The mixture A₃BC in a one-dimensional trap, with contact forces

Three bosons A of mass 2, one particle B of mass 1 and one particle C of mass 1 move in ℝ, each with p²/2m + ½mx² (ħ = ω = 1). A pair at distance r has V = 0.5δ(r) for AA, V = δ(r) for AB, V = 0.25δ(r) for AC and V = −δ(r) for BC. E is the ground-state energy.

Bounds, including those on the pairs' levels, are rounded outwards (lower ones down, upper ones up). The gap and its percentage come from the printed numbers.

The total mass is 6 + 1 + 1 = 8. Post's identity makes H − 1/2 a sum of pair terms ½wp² + ½kr² + V, with k = mm′/8 and w = (m + m′)²/(8mm′). For gδ(r) the lowest level is η√(wk), where 2Γ(¾ − η/2)/Γ(¼ − η/2) = −γ and γ = g/(w³k)^¼.
pair | number | k | w | √(wk) | γ | η | level ≥
AA | 3 | 1/2 | 1/2 | 0.5000 | 1.000 | 0.8927 | 0.4463
AB | 3 | 1/4 | 9/16 | 0.3750 | 2.177 | 1.1069 | 0.4150
AC | 3 | 1/4 | 9/16 | 0.3750 | 0.5443 | 0.7502 | 0.2813
BC | 1 | 1/8 | 1/2 | 0.2500 | −2.82843 | −3.9695 | −0.9924
So E ≥ 0.5 + 3 × 0.4463 + 3 × 0.4150 + 3 × 0.2813 − 0.9924 = 2.9354.

The internal kinetic energy of A₃ can be reshared, since any normalized mix of pᵢ − P/N, pⱼ − P′/N′ and two species' relative momentum is conjugate to r, with P and P′ their total momenta. A share s from N bosons of total mass M gives like pairs w = 4s/M, and n unlike pairs √w = Σ√(s(N − 1)²/Mn) + √((M + M′)²/8MM′n). A gives 0.7 (was 3/4) to AA, 0.21 (was 1/8) to AB and 0.09 (was 1/8) to AC (20 ms to optimize).
pair | w, rounded down | √(wk) | γ | η | level ≥
AA | 0.7 × 2/3 ≥ 0.46666 | 0.4830 | 1.0531 | 0.9065 | 0.4378
AB | [√(0.21 × 2/9) + √(49/144)]² ≥ 0.63897 | 0.3997 | 1.979 | 1.0810 | 0.4320
AC | [√(0.09 × 2/9) + √(49/144)]² ≥ 0.52526 | 0.3624 | 0.5730 | 0.7607 | 0.2756
BC | 1/2 ≥ 0.50000 | 0.2500 | −2.82843 | −3.9695 | −0.9924
Now E ≥ 0.5 + 3 × 0.4378 + 3 × 0.4320 + 3 × 0.2756 − 0.9924 = 2.9438.

From above take exp(−½Σar²), with a = 0.34 for AA, 0.08 for AB, 0.17 for AC and 0.4 for BC. A pair has ⟨r²⟩ = (1/2)R and ⟨δ⟩ = 1/√(πR), where R is its resistance in a network of conductances a. Modes within A have stiffness 3 × 0.34 + 1 × 0.08 + 1 × 0.17 = 1.27. Energies are rounded up.
pair | R | (1/4)a(1/m + 1/m′) | (1/4)kR | ⟨V⟩ | all such pairs
AA | 2/1.27 ≈ 1.575 | 0.0850 | 0.1969 | 0.2248 | 1.5201
AB | (2/3)/1.27 + 1/0.4642 ≈ 2.679 | 0.0300 | 0.1675 | 0.3447 | 1.6266
AC | (2/3)/1.27 + 1/0.6600 ≈ 2.0401 | 0.0638 | 0.1276 | 0.0988 | 0.8706
BC | 1/0.5632 ≈ 1.7756 | 0.2000 | 0.0555 | −0.4234 | −0.1679
With the centre of mass, E ≤ 4.3494.

So 2.9438 ≤ E ≤ 4.3494. The gap 1.4056 is 58% of the trial state's Σ|⟨V⟩| = 2.43, and resharing gained little. Gaussians of the unrounded widths overshoot the reshared levels by totals of 0.1739 for AA, 0.4195 for AB, 0.0455 for AC and 0.6949 for BC, leaving 0.0718 for the trial state's extra kinetic energy and rounding. Repulsion wins, as E is above the free 2.5.

Changing only AB gives:
V for AB | A's share to AB | Post | reshared | upper
−δ(r) | 0.679 | −0.921 | −0.140 | 1.540
0.5δ(r) | 0.13 | 2.720 | 2.720 | 3.798
2δ(r) | 0.308 | 3.119 | 3.156 | 5.286